N-representability conditions along a potential curve: starting from 4 electrons in 5 orbitals of methylborane

We compare three geometries.
A. Methylborane (CH₅B, SMILES CB). Bond lengths in Å: C–B 1.56; B–H7 1.17.
B. Methylborane, with its B–H7 bond stretched from 1.17 to 2.00 Å. Bond lengths in Å: C–B 1.56.
C. Methylborane, with its B–H7 bond stretched from 1.17 to 2.95 Å. Bond lengths in Å: C–B 1.56.

We keep 4 electrons in 5 atom-centred combinations of RHF/6-31G orbitals, and freeze the other 12. They are 1 = sp(C→B), 2 = sp(B→C), 3 = sp(B→H7), 4 = s(H7), 5 = p(B).

H = Σ h_pq E_pq + ½ Σ (pq|rs)(E_pq E_rs − δ_qr E_ps), where E_pq = a_p†a_q + b_p†b_q, and a and b annihilate up and down electrons. Our bounds are for this finite model, defined by these rounded integrals, with h_pq = h_qp, (pq|rs) = (qp|rs) = (rs|pq) and all others zero. Repulsion integrals under 3 were replaced by their mean field. All energies are in millihartree. H leaves out the nuclear repulsion and the frozen electrons' energy, which change with the geometry, so only the gaps can be compared between geometries. Each integral is given at A/B/C.
h11 = −1511/−1441/−1389, h22 = −1525/−1401/−1327, h33 = −1521/−1380/−1244, h44 = −1390/−1185/−1000, h55 = −1417/−1279/−1194, h12 = −448/−453/−455, h13 = −22/8/28, h14 = −44/−10/1, h15 = 6/6/6, h23 = −107/−98/−89, h24 = −24/−3/8, h25 = −8/−7/−7, h34 = −405/−109/−22
(11|11) = 799/800/800, (11|22) = 460/463/464, (11|33) = 335/317/313, (11|44) = 239/186/148, (11|55) = 341/341/342, (22|22) = 633/642/645, (22|33) = 520/477/461, (22|44) = 340/240/179, (22|55) = 484/485/486, (33|33) = 636/557/506, (33|44) = 462/323/228, (33|55) = 489/447/426, (44|44) = 854/668/589, (44|55) = 340/242/180, (55|55) = 481/481/480
(12|12) = 14/14/14, (13|13) = 5/5/4, (23|23) = 55/47/48, (24|24) = 7/0/0, (25|25) = 55/57/59, (34|34) = 12/9/6, (35|35) = 60/43/34, (45|45) = 3/0/0
(11|12) = 10/9/8, (11|13) = −32/−33/−30, (11|14) = 0/−4/−4, (11|23) = 18/6/0, (11|24) = 15/5/0, (11|34) = −11/−14/−16, (22|12) = 31/33/33, (22|13) = 0/−5/−7, (22|23) = 17/10/6, (22|24) = 19/5/0, (22|34) = −14/−23/−25, (33|12) = 4/4/6, (33|13) = 15/13/10, (33|23) = 19/23/24, (33|24) = 0/0/−4, (33|34) = 9/−10/−14, (44|13) = 12/8/4, (44|23) = 19/14/10, (44|24) = −34/−10/−4, (44|34) = 8/−9/−10, (55|12) = 8/9/9, (55|13) = 6/5/4, (55|23) = 9/5/0, (55|24) = 8/3/0, (55|34) = −5/−15/−16
(12|23) = 5/0/0, (13|23) = −3/0/0, (23|24) = −5/−6/−6, (23|34) = 5/0/0, (25|35) = 30/23/18, (35|45) = 3/0/0

We want one set of conditions that bounds the energy E of the lowest singlet well at all three geometries. Which are needed where? The variational 2-RDM (two-electron reduced density matrix) lower bound, or bootstrap, is a semidefinite program. Its unknowns are the one- and two-body moments (expectation values), and it minimizes ⟨H⟩ under conditions that the true state meets. The moments that it finds, the minimizer, need not be those of any state. They can be taken real, and averaged over spin rotations. We start with the sum rules ⟨N⟩ = 4, ⟨E_pq N⟩ = 4⟨E_pq⟩ and ⟨S²⟩ = 0, and with ⟨O†O⟩ ≥ 0 for every O that removes two electrons (the P condition), adds two (Q) or moves one (G). At each step we try further conditions, going on to larger ones, up to a limit, if none gains much. We shortlist them by their results, and from that list keep the cheapest that lowers the largest gap at least nine tenths as much as the best.

For orbital 1, say, α1 = a1†a1, β1 = b1†b1, α1′ = 1 − α1, n1 = E11, S1 is its spin, and s1 and d1 project on single and double occupation. Numbers are computed in floating point unless they are called proved. Proved bounds are rounded outwards. Unproved energies and gains can be off by 1 in their last digit, as we round them so that they add up. Working uses the printed numbers, an expectation value given without working uses the unrounded moments, and a 0 may be a small number rounded.

The upper bounds come from trial states. Their main configurations are given as the number of electrons in each orbital, with their weights rounded down.
At A, the lowest singlet eigenvector is at −5050.705, with 11110 32.5%, 20110 17.4%, 11020 11.9%, 11200 11.3%, 02110 8.1%, 20200 6.4%.
At B, the lowest singlet eigenvector is at −4355.791, with 11110 38.9%, 20110 20.3%, 11020 11.5%, 02110 10.1%, 11200 5.3%, 20020 5.2%.
At C, the lowest singlet eigenvector is at −3990.833, with 11110 46.3%, 20110 23.8%, 02110 12.2%, 11020 7.6%, 20020 3.2%, 02020 2.4%.

Step 1. P, Q and G leave gaps of 1.104, 1.351 and 1.664.

We look at A. We show a few of the moments, rounded, in units of 10⁻⁵. We mostly pick ones that differ a lot from the trial state's, or that a test below depends on.
moment | meaning | trial state | minimizer
d5 | p(B) doubly occupied | 141 | 202
S1·S3 | spin correlation of sp(C→B) and sp(B→H7) | −680 | −1196
S2·S3 | spin correlation of sp(B→C) and sp(B→H7) | 623 | 1144
S2·S4 | spin correlation of sp(B→C) and s(H7) | −676 | −1195
E32² | a pair from sp(B→C) to sp(B→H7) | −500 | −839
E52E35 | electrons from sp(B→C) to p(B) and from p(B) to sp(B→H7) | 43 | −29
E52E53 | electrons from sp(B→C) to p(B) and from sp(B→H7) to p(B) | −1111 | −1580
Against the trial state, the minimizer changes the terms of H that move no electrons by −1.47. Among the others, it saves most on moving two electrons from sp(B→C) and sp(B→H7) to p(B) (−0.28), then a pair from sp(B→C) to sp(B→H7) (−0.19), then a pair from sp(B→H7) to p(B) (−0.14).

To find the numbered tests, we scan thousands of simple inequalities at the minimizer, and pick a few that it breaks, favouring short ones with a large estimated gain.

Erdahl's T2 condition is ⟨O†O + OO†⟩ ≥ 0 for any sum O of products of a creator followed by two annihilators. The three-body terms cancel.
(1) This tests the amplitude for moving an electron from sp(B→C) to sp(B→H7) with the T2 operators u = b5†a2a5 and v = b5†a3a5, writing (u,v) for ⟨u†v + vu†⟩.
(u,u) = ⟨α2α5β5′ + α2′α5′β5⟩ = ⟨β5 + α2α5 − α2β5 − α5β5⟩ = 205 + 61 − 59 − 202 = 5
(v,v) = ⟨α3α5β5′ + α3′α5′β5⟩ = ⟨β5 + α3α5 − α3β5 − α5β5⟩ = 205 + 23 − 25 − 202 = 1
(u,v) = ⟨a3†a2α5 − a3†a2β5⟩ = 2 − (−10) = 12
For O = u − v, (O,O) = 5 + 1 − 2(12) = −18, which is impossible. The trial state gives 0.7.

We look at B.
moment | meaning | trial state | minimizer
d5 | p(B) doubly occupied | 117 | 237
S1·S4 | spin correlation of sp(C→B) and s(H7) | 623 | 1408
S2·S3 | spin correlation of sp(B→C) and sp(B→H7) | 816 | 1671
S4·S5 | spin correlation of s(H7) and p(B) | 0 | −76
E52² | a pair from sp(B→C) to p(B) | −1544 | −2236
Against the trial state, the minimizer changes the terms of H that move no electrons by −1.59. Among the others, it saves most on moving a pair from sp(B→C) to p(B) (−0.39), then two electrons from sp(B→C) and sp(B→H7) to p(B) (−0.24), then a pair from sp(B→H7) to p(B) (−0.23).

(2) X = α4 + α5 − β5 takes integer values, so X(X − 1) ≥ 0.
⟨½X(X − 1)⟩ = ⟨β5 + α4α5 − α4β5 − α5β5⟩ = 255 + 71 − 122 − 237 = −33, which is impossible. The trial state gives 0.1.

We look at C. The unit is now 10⁻⁴.
moment | meaning | trial state | minimizer
d5 | p(B) doubly occupied | 11 | 23
S1·S4 | spin correlation of sp(C→B) and s(H7) | 74 | 183
S2·S3 | spin correlation of sp(B→C) and sp(B→H7) | 110 | 228
S4·S5 | spin correlation of s(H7) and p(B) | 0 | −12
E52² | a pair from sp(B→C) to p(B) | −178 | −269
Against the trial state, the minimizer changes the terms of H that move no electrons by −2.06. Among the others, it saves most on moving a pair from sp(B→C) to p(B) (−0.54), then two electrons from sp(B→C) to sp(B→H7) and s(H7) (−0.20), then two electrons from sp(B→C) and sp(B→H7) to p(B) (−0.17).

(3) The spin of p(B) can't pair fully with sp(B→H7) and s(H7) at once. They have spin j ≤ 1, and its product with a spin ½ is at least −(j + 1)/2. So S5·(S3 + S4) ≥ −s5.
⟨s5 + S3·S5 + S4·S5⟩ = 7 + 1 + (−12) = −4, which is impossible. The trial state gives 0.2.

(4) W = 2 S4·S5 + S1·S5 vanishes unless p(B) has an unpaired electron. If only orbital 4 has one too, W ≥ −3/2, and if only 1 has, W ≥ −¾. If both have, W is ¾ in the quartet and −¾ ± ½√3 in the doublets. So, rounding down, W ≥ −(13/8) s5.
⟨(13/8) s5 + 2 S4·S5 + S1·S5⟩ = (13/8)(7) + 2(−12) + 3 ≈ −9.6, which is impossible. The trial state gives 0.1.

T1 is like T2, but for products of three annihilators. Three sets in braces give the orbitals for each of O's three factors. Doublet or quartet limits O to that spin. We can ask that a few orbitals have a positive reduced density matrix, with only the electron numbers and spins that the other orbitals can complete. Its higher moments are new unknowns, shared with any other condition on those orbitals.
A condition's cost is its number of Lagrange multipliers: one for an equation or inequality, and r(r + 1)/2 for each spin block with r rows, which makes 1000 for P, Q and G. Its gain is the rise in the bound when we add it and solve again.
To search for good orbitals for a type of condition, we estimate the gains of many choices at one geometry, solve with up to three of the most promising, and list the best at that geometry. Other candidates may just take the orbitals of a numbered test. In all we solve with 19 conditions, and list 11.
condition | cost | gain at A | gain at B | gain at C | largest gap
(1) alone | 1 | 0.019 | 0.000 | 0.000 | 1.664
(3) alone | 1 | 0.002 | 0.059 | 0.052 | 1.612
T2 on {5}†{5}{2,3} | 13 | 0.021 | 0.031 | 0.012 | 1.652
density matrix of {4,5} | 15 | 0.002 | 0.072 | 0.096 | 1.568
T1 on {1}{3}{2,3,4} | 18 | 0.000 | 0.051 | 0.123 | 1.541
(4) for every choice of orbitals | 60 | 0.003 | 0.072 | 0.095 | 1.569
quartet T2 on {2,3}†{1,3,4}{2,3,4} | 78 | 0.433 | 0.548 | 0.678 | 0.986
doublet T1 on {1,4}{2,4}{1,3,4} | 91 | 0.162 | 0.254 | 0.341 | 1.323
density matrix of {1,2,3} | 91 | 0.481 | 0.674 | 0.981 | 0.683
density matrix of {3,4,5} | 91 | 0.008 | 0.136 | 0.156 | 1.508
T2 on {1,2,4}†{4}{1,2} | 99 | 0.040 | 0.188 | 0.364 | 1.300
We keep the density matrix of {1,2,3}, and the gaps become 0.623, 0.677 and 0.683.

Step 2. The largest gap is at C. The unit is now 10⁻⁵.
moment | meaning | trial state | minimizer
d5 | p(B) doubly occupied | 109 | 237
n5 | electrons in p(B) | 224 | 530
S4·S5 | spin correlation of s(H7) and p(B) | −4 | −119
E52² | a pair from sp(B→C) to p(B) | −1775 | −2168
E52E53 | electrons from sp(B→C) to p(B) and from sp(B→H7) to p(B) | −1550 | −2402

(5) W = 2 S4·S5 − S3·S5 vanishes unless p(B) has an unpaired electron. If only orbital 4 has one too, W ≥ −3/2, and if only 3 has, W ≥ −¼. If both have, W is ¼ in the quartet and −¼ ± ½√7 in the doublets. So, rounding down, W ≥ −(13/8) s5.
⟨(13/8) s5 + 2 S4·S5 − S3·S5⟩ = (13/8)(56) + 2(−119) − 29 = −176, which is impossible. The trial state gives 1.3.

(6) This tests the amplitude for moving an electron from sp(C→B) to s(H7) with the T2 operators u = b5†a4a5 and v = b5†a1a5.
(u,u) = ⟨α4α5β5′ + α4′α5′β5⟩ = ⟨β5 + α4α5 − α4β5 − α5β5⟩ = 265 + 61 − 140 − 237 = −51, which is already impossible
(v,v) = ⟨α1α5β5′ + α1′α5′β5⟩ = ⟨β5 + α1α5 − α1β5 − α5β5⟩ = 265 + 82 − 69 − 237 = 41
(u,v) = ⟨a4†a1α5 − a4†a1β5⟩ = 15 − (−8) = 23
For O = 6u − v, (O,O) = 36(−51) + 41 − 12(23) = −2071, which is impossible. The trial state gives 8.8.

We solve with 13 conditions, and list 8.
condition | cost | gain at A | gain at B | gain at C | largest gap
(5) alone | 1 | 0.002 | 0.032 | 0.089 | 0.645
T2 on {5}†{5}{1,4} | 13 | 0.004 | 0.048 | 0.128 | 0.629
T2 on {3,4}†{2}{1,4} | 46 | 0.038 | 0.053 | 0.074 | 0.624
(5) for every choice of orbitals | 60 | 0.005 | 0.049 | 0.124 | 0.628
(6) for every choice of orbitals | 60 | 0.008 | 0.050 | 0.124 | 0.627
doublet T1 on {5}{1,3}{1,2,3,4} | 78 | 0.146 | 0.136 | 0.103 | 0.580
T1 on {4}{2,3,5}{2,3,4,5} | 84 | 0.083 | 0.132 | 0.165 | 0.545
doublet T1 on {3,4}{4,5}{2,4,5} | 91 | 0.047 | 0.099 | 0.126 | 0.578
We keep T1 on {4}{2,3,5}{2,3,4,5}, and the gaps become 0.540, 0.545 and 0.518.

Step 3. The largest gap is at B.
moment | meaning | trial state | minimizer
d5 | p(B) doubly occupied | 117 | 190
n5 | electrons in p(B) | 235 | 400
S1·S4 | spin correlation of sp(C→B) and s(H7) | 623 | 741
S4·S5 | spin correlation of s(H7) and p(B) | 0 | −40
E52E53 | electrons from sp(B→C) to p(B) and from sp(B→H7) to p(B) | −1484 | −2019

(7) W = S4·S5 − S2·S5 vanishes unless p(B) has an unpaired electron. If only orbital 4 has one too, W ≥ −¾, and if only 2 has, W ≥ −¼. If both have, W is 0 in the quartet and ±½√3 in the doublets. So, rounding down, W ≥ −⅞ s5.
⟨⅞ s5 + S4·S5 − S2·S5⟩ = ⅞(20) + (−40) − 11 = −33.5, which is impossible. The trial state gives 0.2.

(8) The spin of sp(B→C) can couple to p(B) only while that holds one electron, and S2·S5 is −¾ in a singlet and ¼ in a triplet. So S2·S5 ≤ ¼ s5.
⟨¼ s5 − S2·S5⟩ = ¼(20) − 11 = −6, which is impossible. The trial state gives 0.1.

We solve with 13 conditions, and list 7.
condition | cost | gain at A | gain at B | gain at C | largest gap
(8) alone | 1 | 0.000 | 0.003 | 0.009 | 0.542
quartet T2 on {1,4}†{1,3}{2,3} | 21 | 0.000 | 0.007 | 0.010 | 0.540
doublet T1 on {5}{1,2,4}{1,2,4} | 45 | 0.023 | 0.031 | 0.019 | 0.517
(7) for every choice of orbitals | 60 | 0.001 | 0.028 | 0.087 | 0.539
T2 on {1,2}†{4}{2,3,4} | 65 | 0.000 | 0.005 | 0.005 | 0.540
density matrix of {2,3,4} | 91 | 0.272 | 0.253 | 0.155 | 0.363
density matrix of {2,4,5} | 91 | 0.001 | 0.026 | 0.084 | 0.539
We keep the density matrix of {2,3,4}, and the gaps become 0.268, 0.292 and 0.363.

Step 4. The largest gap is at C.
moment | meaning | trial state | minimizer
d5 | p(B) doubly occupied | 109 | 174
n5 | electrons in p(B) | 224 | 424
S4·S5 | spin correlation of s(H7) and p(B) | −4 | −136
E52² | a pair from sp(B→C) to p(B) | −1775 | −2082
E52E53 | electrons from sp(B→C) to p(B) and from sp(B→H7) to p(B) | −1550 | −2050

(9) The spin of p(B) can't pair fully with sp(C→B) and s(H7) at once. They have spin j ≤ 1. So S5·(S1 + S4) ≥ −s5.
⟨s5 + S1·S5 + S4·S5⟩ = 77 + 35 + (−136) = −24, which is impossible. The trial state gives 1.4.

(10) This tests the amplitude for moving an electron from sp(B→H7) to s(H7) with the T2 operators u = b5†a4a5 and v = b5†a3a5.
(u,u) = ⟨α4α5β5′ + α4′α5′β5⟩ = ⟨β5 + α4α5 − α4β5 − α5β5⟩ = 212 + 54 − 145 − 174 = −53, which is already impossible
(v,v) = ⟨α3α5β5′ + α3′α5′β5⟩ = ⟨β5 + α3α5 − α3β5 − α5β5⟩ = 212 + 11 − 8 − 174 = 41
(u,v) = ⟨a4†a3α5 − a4†a3β5⟩ = 11 − 23 = −12
For O = 4u + v, (O,O) = 16(−53) + 41 + 8(−12) = −903, which is impossible. The trial state gives 1.3.

We solve with 17 conditions, and list 9.
condition | cost | gain at A | gain at B | gain at C | largest gap
(9) alone | 1 | 0.000 | 0.000 | 0.028 | 0.335
(10) with any coefficients | 3 | 0.004 | 0.060 | 0.187 | 0.264
quartet T2 on {5}†{5}{1,3,4} | 6 | 0.007 | 0.070 | 0.188 | 0.261
density matrix of {4,5} | 15 | 0.003 | 0.058 | 0.186 | 0.265
T2 on {5}†{5}{1,3,4} | 27 | 0.007 | 0.070 | 0.188 | 0.261
quartet T2 on {4,5}†{2,4,5}{3,4,5} | 78 | 0.020 | 0.088 | 0.194 | 0.248
density matrix of {3,4,5} | 91 | 0.029 | 0.091 | 0.211 | 0.239
T1 on {5}{1,4}{1,2,3,4} | 93 | 0.100 | 0.078 | 0.083 | 0.280
T1 on {1,2}{2,3}{1,2,5} | 101 | 0.011 | 0.046 | 0.082 | 0.281
We keep quartet T2 on {4,5}†{2,4,5}{3,4,5}, and the gaps become 0.248, 0.204 and 0.169.

Step 5. The largest gap is at A.
moment | meaning | trial state | minimizer
S1·S3 | spin correlation of sp(C→B) and sp(B→H7) | −680 | −718
S2·S3 | spin correlation of sp(B→C) and sp(B→H7) | 623 | 661
S2·S4 | spin correlation of sp(B→C) and s(H7) | −676 | −716
E41 | an electron from sp(C→B) to s(H7) | 1677 | 1783
E52² | a pair from sp(B→C) to p(B) | −1146 | −1312

We solve with 9 conditions, and list 5.
condition | cost | gain at A | gain at B | gain at C | largest gap
quartet T2 on {1,2,3,4}†{3}{4} | 10 | 0.005 | 0.000 | 0.000 | 0.243
T2 on {1,2}†{1}{1,5} | 24 | 0.004 | 0.000 | 0.000 | 0.244
doublet T1 on {5}{1,3}{1,2,3,4} | 78 | 0.103 | 0.043 | 0.014 | 0.161
density matrix of {1,2,4} | 91 | 0.139 | 0.090 | 0.067 | 0.114
density matrix of {2,3,5} | 91 | 0.064 | 0.073 | 0.078 | 0.184
We keep the density matrix of {1,2,4}, and the gaps become 0.109, 0.114 and 0.102.

T2′ extends T2 by letting each of its two squares add its own single annihilators, on any of the same orbitals, to O.
The non-parallelity error, the largest gap less the smallest, has gone from 0.560 to 0.012. For comparison, P, Q and G would leave 0.129, 0.207 and 0.328 with all of T1 at a cost of 875, or 0.001, 0.003 and 0.004 with all of T2′ at a cost of 10455.

For the conditions that we kept, the Lagrange multipliers write H as a constant plus terms with nonnegative expectation values (a sum-of-squares certificate, too long to print). Rounding them and the trial states, checking in exact arithmetic and rounding the result outwards proves −5050.815 ≤ E(A) ≤ −5050.704, −4355.905 ≤ E(B) ≤ −4355.790 and −3990.935 ≤ E(C) ≤ −3990.832.
Evaluating the certificate in the trial state shows where the remaining gap at B is, rounded so as to add up: 0.013 in P, 0.032 in Q, 0.033 in G, 0.019 in the density matrix of {1,2,3}, 0.003 in T1 on {4}{2,3,5}{2,3,4,5}, 0.007 in the density matrix of {2,3,4}, 0.001 in quartet T2 on {4,5}†{2,4,5}{3,4,5} and 0.006 in the density matrix of {1,2,4}.